Is the CCSD density matrix that of any state? PS₂⁻ with P–S1 at 2.4 Å, (10e, 8o)

The model geometry is C2v, with these bond lengths in Å: each P–S 1.99. Angle: S1–P–S2 116°. From there P–S1 is set to 2.4 Å, the pieces moving rigidly. H is the Coulomb Hamiltonian of 10 electrons in the 8 natural orbitals of a ¹A′ CASSCF/cc-pVDZ solution, with 19 inner orbitals (16 a′, 3 a″) kept full. This finite model is defined by its integrals in double precision, and its lower bounds say nothing about the continuum.

Orbitals (Cs labels; main atomic weights):
1 (a′): mixed; S2 3p 71%, P 3s 14%
2 (a′): σ(P–S2); S2 3p 58%, P 3p 38%
3 (a″): π(P–S2); S2 3p 61%, P 3p 36%
4 (a′): σ(P–S1); S1 3p 58%, P 3p 33%
5 (a″): mixed π; S1 3p 76%, S2 3p 14%
6 (a″): π*(P–S); P 3p 54%, S2 3p 24%
7 (a′): σ*(P–S1); P 3p 44%, S1 3p 38%
8 (a′): σ*(P–S2); P 3p 45%, S2 3p 34%

The determinant Φ with occupations |22222000⟩ lies at −1135.8233 hartree. E is H's lowest singlet eigenvalue, in millihartree (mEh) from there, and −E will be called the correlation energy. Which positivity conditions do the CCSD moments break, and does that take the CCSD energy below E?

Energy bounds are rounded outwards (lower ones down, upper ones up), and the Hartree–Fock, MP2, CCSD and CCSD(T) energies towards E. The bounds' gaps, and the percentages that follow, come from the printed numbers.

⟨H⟩ is linear in the one- and two-electron density matrices (the moments), so its minimum under conditions that every state obeys is a lower bound, here certified in interval arithmetic. The minimizing moments are called the optimum. With annihilators a, occupations n = a†a and their total N, ⟨B†B⟩ ≥ 0 for any linear combination B of monomials aa (D), a†a† (Q) or a†a (G). For aaa (T1) or a†aa (T2), the three-electron terms cancel in ⟨B†B + BB†⟩ ≥ 0. The moments are spin-invariant, and obey the sum rules ⟨X(N − 10)⟩ = ⟨XS_z⟩ = 0 for X = 1 or a†a.

Full CI (606 ¹A′ functions) gives a state Ψ with the leading weights |22222000⟩ 0.877, |22211110⟩ 0.032, |22220200⟩ 0.024, |22202020⟩ 0.015, |22022200⟩ 0.010, |21122101⟩ 0.0095. Ψ proves E ≤ −95.645 and is numerically exact, so a lower bound's gap to that is its own slack. MP2, CCSD (iterated from the CISD amplitudes) and CCSD(T) are floating-point values for the same H, on the restricted Hartree–Fock solution that Φ relaxes to. Its HOMO–LUMO gap is 0.32 hartree. In mEh from Φ, it lies at −6.079, MP2 at −72.122, CCSD at −88.508 and CCSD(T) at −93.878.

The CCSD moments are symmetrized matrix elements between its left (Λ) and right states. They obey the sum rules and give its energy, but since the two states differ, squares need not be positive. Like the optima, they are uncertified. In this selection, n with no arrow counts both spins, and S is an orbital's spin.
rounded mean of | Ψ | CCSD | DQG+T1+T2 | DQG
n₁ | 1.984 | 1.989 | 1.983 | 1.978
n₂ | 1.969 | 1.972 | 1.968 | 1.964
n₃ | 1.957 | 1.964 | 1.956 | 1.949
n₄ | 1.926 | 1.933 | 1.918 | 1.909
n₅ | 1.903 | 1.947 | 1.899 | 1.881
n₆ | 0.140 | 0.089 | 0.146 | 0.176
n₇ | 0.090 | 0.077 | 0.097 | 0.105
n₈ | 0.031 | 0.029 | 0.032 | 0.039
a†₆↑a†₆↓a₅↓a₅↑ | −0.149 | −0.105 | −0.149 | −0.169
a†₇↑a†₇↓a₄↓a₄↑ | −0.121 | −0.129 | −0.128 | −0.142
a†₆↑a†₆↓a₃↓a₃↑ | −0.099 | −0.099 | −0.099 | −0.114
S₄·S₇ | −0.028 | −0.020 | −0.026 | −0.028
S₅·S₆ | −0.025 | −0.020 | −0.027 | −0.021

An eigenvalue is the least value of a condition's mean square over B with coefficients of norm 1. For the CCSD moments:
condition | eigenvalue | its operator B
D | −0.00013 | 0.99 a₇↑a₆↑ + …
Q | −0.00041 | 0.88 a†₅↑a†₅↓ + 0.35 a†₃↑a†₃↓ + 0.19 a†₃↑a†₅↓ − 0.19 a†₃↓a†₅↑ + 0.13 a†₆↑a†₆↓ + …
G | −0.00059 | 0.51 a†₅↑a₆↑ + 0.51 a†₅↓a₆↓ − 0.43 a†₄↑a₇↑ − 0.43 a†₄↓a₇↓ + 0.20 a†₃↑a₆↑ + …
T1 | −0.00036 | 0.60 a₆↓a₆↑a₄↑ + 0.56 a₇↑a₆↑a₅↓ − 0.45 a₇↑a₆↓a₅↑ − 0.18 a₇↑a₆↓a₃↑ + 0.11 a₇↓a₇↑a₁↑ + …
T2 | −0.00078 | 0.49 a†₅↑a₆↑a₄↑ + 0.42 a†₅↓a₆↓a₄↑ − 0.21 n₇↑a₄↑ − 0.21 n₅↓a₇↑ − 0.20 n₅↑a₇↑ + …

CCSD violates Q, for example on orbitals 4 [σ(P–S1)], 5 [mixed π] and 6 [π*(P–S)]. Take B₁ = a†₆↑a†₆↓, B₂ = a†₄↑a†₄↓ and B₃ = a†₅↑a†₅↓.
rounded mean of | Ψ | CCSD
B₁†B₁ = (1−n₆↑)(1−n₆↓) = 1 − n₆↑ − n₆↓ + n₆↑n₆↓ | 0.90434 | 0.93382
B₂†B₂ = (1−n₄↑)(1−n₄↓) = 1 − n₄↑ − n₄↓ + n₄↑n₄↓ | 0.01692 | 0.01820
B₃†B₃ = (1−n₅↑)(1−n₅↓) = 1 − n₅↑ − n₅↓ + n₅↑n₅↓ | 0.02967 | 0.01219
B₁†B₂ = a₆↓a₆↑a†₄↑a†₄↓ = a†₄↑a†₄↓a₆↓a₆↑ | −0.01713 | −0.02040
B₁†B₃ = a₆↓a₆↑a†₅↑a†₅↓ = a†₅↑a†₅↓a₆↓a₆↑ | −0.14918 | −0.10545
B₂†B₃ = a₄↓a₄↑a†₅↑a†₅↓ = a†₅↑a†₅↓a₄↓a₄↑ | 0.00543 | 0.00556
For B = B₁ − 2B₂ + 9B₃, the last column gives ⟨B†B⟩ = 0.93382 + 4×0.01820 + 81×0.01219 + 4×0.02040 − 18×0.10545 − 36×0.00556 = −0.02265, against 0.56309 in Ψ.

CCSD violates G, for example on orbitals 4 [σ(P–S1)], 5 [mixed π], 6 [π*(P–S)] and 7 [σ*(P–S1)]. Take B₁ = a†₆↑a₅↓, B₂ = a†₄↑a₇↓ and B₃ = a†₅↑a₆↓.
rounded mean of | Ψ | CCSD
B₁†B₁ = n₅↓(1−n₆↑) = n₅↓ − n₅↓n₆↑ | 0.91241 | 0.94107
B₂†B₂ = (1−n₄↑)n₇↓ = n₇↓ − n₄↑n₇↓ | 0.01759 | 0.01859
B₃†B₃ = (1−n₅↑)n₆↓ = n₆↓ − n₅↑n₆↓ | 0.03078 | 0.01209
B₁†B₂ = a†₅↓a₆↑a†₄↑a₇↓ = −a†₄↑a†₅↓a₇↓a₆↑ | 0.02118 | 0.02193
B₁†B₃ = a†₅↓a₆↑a†₅↑a₆↓ = −a†₅↑a†₅↓a₆↓a₆↑ | 0.14918 | 0.10545
B₂†B₃ = a†₇↓a₄↑a†₅↑a₆↓ = −a†₅↑a†₇↓a₆↓a₄↑ | 0.00606 | 0.00544
For B = B₁ + B₂ − 9B₃, the last column gives ⟨B†B⟩ = 0.94107 + 0.01859 + 81×0.01209 + 2×0.02193 − 18×0.10545 − 18×0.00544 = −0.01321, against 0.67122 in Ψ.

CCSD violates T1, for example on orbitals 2 [σ(P–S2)], 3 [π(P–S2)], 4 [σ(P–S1)], 5 [mixed π], 6 [π*(P–S)], 7 [σ*(P–S1)] and 8 [σ*(P–S2)]. Take B₁ = a₅↑a₄↑a₃↑, B₂ = a₇↑a₆↑a₃↑, B₃ = a₇↑a₆↑a₅↑ and B₄ = a₈↑a₇↑a₂↑, with {B₁†, B₄} = 0 (braces are anticommutators).
rounded mean of | Ψ | CCSD
{B₁†, B₁} = n₃↑n₄↑n₅↑ + (1−n₃↑)(1−n₄↑)(1−n₅↑) = 1 − n₃↑ − n₄↑ − n₅↑ + n₃↑n₄↑ + n₃↑n₅↑ + n₄↑n₅↑ | 0.903157 | 0.926719
{B₂†, B₂} = n₃↑n₆↑n₇↑ + (1−n₃↑)(1−n₆↑)(1−n₇↑) | 0.010476 | 0.005373
{B₃†, B₃} = n₅↑n₆↑n₇↑ + (1−n₅↑)(1−n₆↑)(1−n₇↑) | 0.002168 | 0.000501
{B₄†, B₄} = n₂↑n₇↑n₈↑ + (1−n₂↑)(1−n₇↑)(1−n₈↑) | 0.000453 | 0.000428
{B₁†, B₂} = [n₃↑ + (1−n₃↑)]a†₄↑a†₅↑a₇↑a₆↑ = a†₄↑a†₅↑a₇↑a₆↑ | 0.074499 | 0.067215
{B₁†, B₃} = [n₅↑ + (1−n₅↑)]a†₃↑a†₄↑a₇↑a₆↑ = a†₃↑a†₄↑a₇↑a₆↑ | −0.005051 | −0.004910
{B₂†, B₃} = [n₆↑n₇↑ − (1−n₆↑)(1−n₇↑)]a†₃↑a₅↑ = −(1 − n₆↑ − n₇↑)a†₃↑a₅↑ | −0.000216 | −0.000140
{B₂†, B₄} = −[n₇↑ + (1−n₇↑)]a†₃↑a†₆↑a₈↑a₂↑ = −a†₃↑a†₆↑a₈↑a₂↑ | −0.000396 | −0.000434
{B₃†, B₄} = −[n₇↑ + (1−n₇↑)]a†₅↑a†₆↑a₈↑a₂↑ = −a†₅↑a†₆↑a₈↑a₂↑ | 0.000038 | 0.000047
For B = B₁ − 13B₂ + 7B₃ − 13B₄, the last column gives ⟨B†B + BB†⟩ = 0.926719 + 169×0.005373 + 49×0.000501 + 169×0.000428 − 26×0.067215 − 14×0.004910 + 182×0.000140 − 338×0.000434 − 182×0.000047 = −0.014459, against 0.747250 in Ψ.

The lower bounds L are:
conditions | L | gap over −E | seconds
DQ | −413.618 | 332% | 0.2
DQG | −105.355 | 10% | 0.4
DQG+T1 | −102.668 | 7.3% | 0.8
DQG+T1+T2 | −96.989 | 1.4% | 5.3
Each comes with an identity ⟨H⟩ − L = a sum of squares, which holds for any moments that obey the sum rules. Split by condition, the certificates found give, in mEh:
certificate | moments | D | Q | G | T1 | T2 | rounding | ⟨H⟩ − L
DQ | Ψ | 57.322 | 260.651 | – | – | – | 0.000 | 317.973
DQ | CCSD | 53.175 | 271.935 | – | – | – | 0.000 | 325.110
DQG | Ψ | 0.415 | 2.802 | 6.493 | – | – | 0.000 | 9.710
DQG | CCSD | 0.382 | 4.082 | 12.383 | – | – | 0.000 | 16.847
DQG+T1 | Ψ | 0.105 | 1.355 | 3.669 | 1.894 | – | 0.000 | 7.023
DQG+T1 | CCSD | 0.099 | 2.171 | 9.917 | 1.973 | – | 0.000 | 14.160
DQG+T1+T2 | Ψ | 0.000 | 0.042 | 0.653 | 0.000 | 0.648 | 0.001 | 1.344
DQG+T1+T2 | CCSD | 0.000 | 0.415 | 2.075 | 0.000 | 5.991 | 0.000 | 8.481

CCSD is at least 7.137 mEh above E (about 7.5% of −E), although no state has its moments. CCSD(T) is at least 1.767 mEh above E (about 1.8% of −E). MP2 is at least 23.523 mEh above E (about 25% of −E).